How many s, p, d, f and g electrons does Es¹⁴⁺ have?

The einsteinium ion Es¹⁴⁺ has 85 electrons and a fixed nucleus, with H = Σᵢ(−½∇ᵢ² − 99/rᵢ) + W (continuum, nonrelativistic, atomic units), where W sums 1/rᵢⱼ over 3570 pairs. Let n count the electrons with orbital angular momentum l. Bound ⟨n⟩ in an exact ground state, of energy E.

Bounds are rounded outwards (lower ones down, upper ones up). The gap and percentages come from the printed numbers.

The Hartree–Fock determinant [Xe] 4f¹⁴ 5d¹⁰ 5f⁷ ⁸S° gives E ≤ −30490. So for any number t, a lower bound L on H + tn gives, in the ground state, t⟨n⟩ ≥ L − E ≥ L + 30490. Smearing the 85 electrons to Gaussians of width s lowers their repulsion, and their difference from a screening charge (charges q shaped like exp(−r²/a²)) has a positive Coulomb energy. Dropping that square gives Onsager's inequality W ≥ Σᵢu(rᵢ) − D, with u(r) = maxₛ[Σq erf(r/√(a² + s²))/r − 1/(√(2π)s)] and D = ΣΣqq′/√(π(a² + a′²)). That leaves independent electrons, whose lowest levels we add up. At t = 0, (q, a) = (3.3, 0.02), (13.3, 0.071), (33.8, 0.21), (34.1, 0.58) gives D ≤ 10940.54 (the unrounded sum of self-energies near 217, 994, 2170, 800 and cross terms near 671, 597, 219, 2288, 876, 2108). At a few radii, with one term for each Gaussian and the smeared electron's self-energy last, adding the terms as rounded:

r | best s | u(r) | screened charge 99 − ru
0.01 | 0.011 | 153 + 208 + 181 + 66 − 36 = 572 | 93.3
0.03 | 0.016 | 99 + 195 + 180 + 66 − 25 = 515 | 83.6
0.1 | 0.035 | 33.0 + 123.2 + 166.8 + 65.6 − 11.4 = 377.2 | 61.3
0.3 | 0.082 | 11.0 + 44.3 + 105.9 + 60.4 − 4.9 = 216.7 | 34.0
1 | 0.31 | 3.30 + 13.30 + 33.79 + 33.03 − 1.29 = 82.13 | 16.9

Lower bounds on the filled levels of −½∇² − 99/r + u are 1s² −4343.50, 2s² −778.90, 2p⁶ −757.95, 3s² −210.58, 3p⁶ −199.69, 3d¹⁰ −178.77, 4s² −63.32, 4p⁶ −58.03, 4d¹⁰ −47.98, 4f¹⁴ −33.90, 5s² −21.58, 5p⁶ −19.36, 5d¹⁰ −15.32, 5f⁷ −10.28, so E ≥ −20013.20 − 10940.54 ≥ −30954. That gap, 464 or 1.5% of the upper bound's size, gets divided by t, so t can't be small, while a large t distorts the atom.

The term tn shifts every level of one l by t, so t > 0 bounds the count from below and t < 0 from above. Each time the screening is refitted and the levels are refilled. An l that the determinant leaves empty is only lowered. The table has the best t of a round series, and, if that gives information, a smaller and a larger one.

l | t | L | count
s | 100 | −30224 | ≥ 2.6
s | 200 | −29624 | ≥ 4.3
s | 500 | −28416 | ≥ 4.1
s | −20 | −31270 | ≤ 39.0
s | −50 | −32151 | ≤ 33.3
s | −100 | −34144 | ≤ 36.6
p | 100 | −29386 | ≥ 11.0
p | 200 | −28186 | ≥ 11.5
p | 500 | −26337 | ≥ 8.3
p | −20 | −31612 | ≤ 56.1
p | −50 | −32899 | ≤ 48.2
p | −100 | −35653 | ≤ 51.7
d | 20 | −30500 | ≥ −0.5 (no information)
d | 50 | −29944 | ≥ 10.9
d | 100 | −29443 | ≥ 10.4
d | −20 | −31697 | ≤ 60.4
d | −50 | −33100 | ≤ 52.2
d | −100 | −36054 | ≤ 55.7
f | 20 | −30665 | ≥ −8.8 (no information)
f | 50 | −30448 | ≥ 0.8
f | 100 | −30448 | ≥ 0.4
f | −20 | −31536 | ≤ 52.3
f | −50 | −32710 | ≤ 44.4
f | −100 | −35271 | ≤ 47.9
g | −20 | −31175 | ≤ 34.3
g | −50 | −32006 | ≤ 30.4
g | −100 | −34251 | ≤ 37.7

With the s levels lowered by 50, (q, a) = (4.3, 0.023), (17.3, 0.087), (41.2, 0.27), (18.7, 3.1) gives D ≤ 9178.26 and, per electron, the lower bounds 1s² −4419.87, 2s² −854.81, 2p⁶ −783.75, 3s² −285.81, 3p⁶ −224.89, 3d¹⁰ −204.08, 4s² −136.78, 5s² −91.57, 4p⁶ −81.52, 6s² −73.37, 4d¹⁰ −71.61, 7s² −64.16, 8s² −59.01, 4f¹⁴ −57.85, 9s² −55.97, 10s² −54.16, 11s² −53.06, 12s² −52.35, 13s² −51.87, 14s² −51.53, 15s² −51.27, 16s² −51.08, 17s −50.92, so H + tn ≥ −22972.02 − 9178.26 ≥ −32151. Compared with t = 0, the filling has 2 more in 6s, 2 more in 7s, 2 more in 8s, 2 more in 9s, 2 more in 10s, 2 more in 11s, 2 more in 12s, 2 more in 13s, 2 more in 14s, 2 more in 15s, 2 more in 16s and 1 more in 17s, with 6 fewer in 5p, 10 fewer in 5d and 7 fewer in 5f. Hence the s count is ≤ (−32151 + 30490)/(−50) ≤ 33.3.

With the d levels raised by 50, (q, a) = (3.4, 0.02), (11.8, 0.07), (30.1, 0.19), (38.6, 0.63) gives D ≤ 10113.68 and, per electron, the lower bounds 1s² −4360.12, 2s² −795.40, 2p⁶ −774.73, 3s² −224.34, 3p⁶ −213.64, 3d¹⁰ −143.29, 4s² −73.49, 4p⁶ −68.28, 4f¹⁴ −44.82, 5s² −26.35, 5p⁶ −23.99, 5f¹⁴ −14.08, 6s² −11.55, 6p⁶ −10.59, 4d⁵ −8.47, so H + tn ≥ −19829.73 − 10113.68 ≥ −29944. Compared with t = 0, the filling has 7 more in 5f, 2 more in 6s and 6 more in 6p, with 5 fewer in 4d and 10 fewer in 5d. Hence the d count is ≥ (−29944 + 30490)/50 ≥ 10.9.

With the f levels lowered by 50, (q, a) = (4.3, 0.023), (16.4, 0.086), (37.7, 0.25), (25.8, 0.9) gives D ≤ 10234.93 and, per electron, the lower bounds 1s² −4355.52, 2s² −790.19, 2p⁶ −769.20, 3s² −220.83, 3p⁶ −209.91, 3d¹⁰ −189.14, 4f¹⁴ −93.26, 4s² −72.38, 4p⁶ −67.11, 5f¹⁴ −65.67, 6f¹⁴ −57.33, 4d⁷ −57.17, so H + tn ≥ −22474.39 − 10234.93 ≥ −32710. Compared with t = 0, the filling has 7 more in 5f and 14 more in 6f, with 3 fewer in 4d, 2 fewer in 5s, 6 fewer in 5p and 10 fewer in 5d. Hence the f count is ≤ (−32710 + 30490)/(−50) ≤ 44.4.

Taking the best rows, and that each count lies between 0 and 85:

l | determinant | certified
s | 2 + 2 + 2 + 2 + 2 | 4.3 to 33.3
p | 6 + 6 + 6 + 6 | 11.5 to 48.2
d | 10 + 10 + 10 | 10.9 to 52.2
f | 14 + 7 | 0.8 to 44.4
g | 0 | 0.0 to 30.4

The lower bounds account for 27.5 of the 85 electrons, or 32%. The table shows a positive mean count for s, p, d and f, and leaves that open for g.